Pairing of 4 active neutrons in the orbits above ⁴⁰Ca: quasi-spin bounds

Above a frozen core, the model keeps three levels (f7/2, p3/2, p1/2) at ε = 0, 2.1, 4 MeV, with room for Ω = 4, 2, 1 time-reversed pairs. All 4 neutrons are paired (seniority 0). With p_j pairs in level j, and S₊ = Σ S_j₊ creating a pair in any state,
H = 4.2 p₂ + 8 p₃ − G S₊S₋, G = 0.6 MeV.
Bound the lowest energy E in this sector.

Bounds are rounded outwards (lower ones down, upper ones up), and the terms that go into them to the safe side. Gaps come from the printed numbers, unless stated otherwise.

The levels are quasi-spins 2, 1, 1/2, with S_j₊S_j₋ = p_j(Ω_j − p_j + 1). The Fermi sea p = (2, 0, 0) gives E ≤ 0 − 0.6·(2·3) = −3.6. The total quasi-spin is ≤ 7/2, so its Casimir gives S₊S₋ ≤ 2·6 = 12 and E ≥ 0 − 0.6·12 = −7.2. The state φ that attains 12 fills each level to 2/7, and has energy (2/7)·16.4 − 7.2 ≤ −2.514.

Schur complement. The state φ draws 2 of 7 places without replacement, so its energy variance is (2·5/6)·[99.28/7 − (16.4/7)²] ≤ 14.4898. Orthogonal to φ the quasi-spin is ≤ 5/2, so S₊S₋ ≤ 1·5 and H ≥ 0 − 0.6·5 = −3. With φ's energy rounded down, the lower root of (−2.5143 − E)(−3 − E) = 14.4898 gives E ≥ −6.572.

Two-level pieces. Write H as a sum of two pieces, each with one step of the spectrum and a share of G, so that E is at least the sum of their minima. With q pairs above level k, a piece is tridiagonal in q, for two quasi-spins that Perron–Frobenius makes maximal.
k | piece | quasi-spins | q | lowest ≥
1 | 4.2 q − 0.576 S₊S₋ | 2, 3/2 | 0 to 2 | −4.7915
2 | 3.8 q − 0.024 S₊S₋ | 3, 1/2 | 0 to 1 | −0.2415
Piece 1 has diagonal (−3.456, 0.168, 6.096) and off-diagonal −0.576·(√18, 4). Shifted by 4.7915, its pivots are 1.34, 0.488, 0.0049 > 0.
Piece 2 has diagonal (−0.24, 3.632) and off-diagonal −0.024·(√10). Shifted by 0.2415, its pivots are 0.00150, 0.034 > 0.
Summing both, E ≥ −5.033.

Barta. No off-diagonal element of H is positive, so E is at least the least local energy Hψ/ψ of any ψ > 0. With the amplitude Π x_j^p_j on each placement of the 2 pairs, Hψ/ψ = Σ 2ε_j p_j − G[2 + (Σ p_j/x_j)(Σ (Ω_j − p_j) x_j)]. For x = 1, 0.4224, 0.2746, the four lowest of the 5 fillings p and the highest are
(0, 1, 1): 12.2 − 0.6·(2 + 6.0091·4.4224) ≥ −4.945
(0, 2, 0): 8.4 − 0.6·(2 + 4.7349·4.2746) ≥ −4.944
(2, 0, 0): 0 − 0.6·(2 + 2·3.1194) ≥ −4.944
(1, 1, 0): 4.2 − 0.6·(2 + 3.3675·3.697) ≥ −4.470
(1, 0, 1): 8 − 0.6·(2 + 4.6417·3.8448) ≥ −3.908
So E ≥ −4.945.

Cauchy–Schwarz. With weights w = 0.73223, 0.20552, 0.06225 of sum 1, S₊S₋ ≤ Σ S_j₊S_j₋/w_j, so H ≥ Σ f_j(p_j) with convex f_j:
f₁ = −(0.6/0.73223) p(5 − p), increments −3.278, −1.639, 0, 1.639
f₂ = 4.2 p − (0.6/0.20552) p(3 − p), increments −1.639, 4.200
f₃ = 8 p − (0.6/0.06225) p(2 − p), increments −1.639
The 2 smallest increments end at −1.639 (next: −1.639) and give p = (1, 1, 0), so E ≥ −3.2777 − 1.6389 + 0 ≥ −4.917.

The projected BCS state (S₁₊ + 0.39 S₂₊ + 0.25 S₃₊)²|0⟩/2! has a squared norm of about 7.51, the t² coefficient of (1 + t)⁴ (1 + 0.1521 t)² (1 + 0.0625 t). It has ⟨p⟩ ≈ 1.79, 0.171, 0.0358 and, from unrounded values, Σ 2ε_j⟨p_j⟩ ≤ 1.003715 and ⟨S₊S₋⟩ ≥ 9.713869, so E ≤ 1.003715 − 0.6·9.713869 ≤ −4.82460. Barta's least and greatest local energies Hψ/ψ for a converged ψ > 0 (5 components, 10 ms) give −4.82550 ≤ E ≤ −4.82549, with ⟨p⟩ ≈ 1.79, 0.172, 0.0347. That upper bound is a gain of 1.22549 MeV on the sea, of which this projected state misses 0.073%.

The column G = 0.6 gives the gap from each lower bound above to −4.82549, as a share of that gain. The other two use their own gains, and retuned, unrounded bounds.
method | G = 0.15 | G = 0.6 | G = 2.4 | time
Casimir | 992% | 194% | 37% | <1 ms
Schur | 2630% | 143% | 3.0% | <1 ms
two-level pieces | 20% | 17% | 2.0% | 20 ms
Barta | 25% | 9.8% | 0.95% | 10 ms
Cauchy–Schwarz | 0.48% | 7.5% | 31% | 40 ms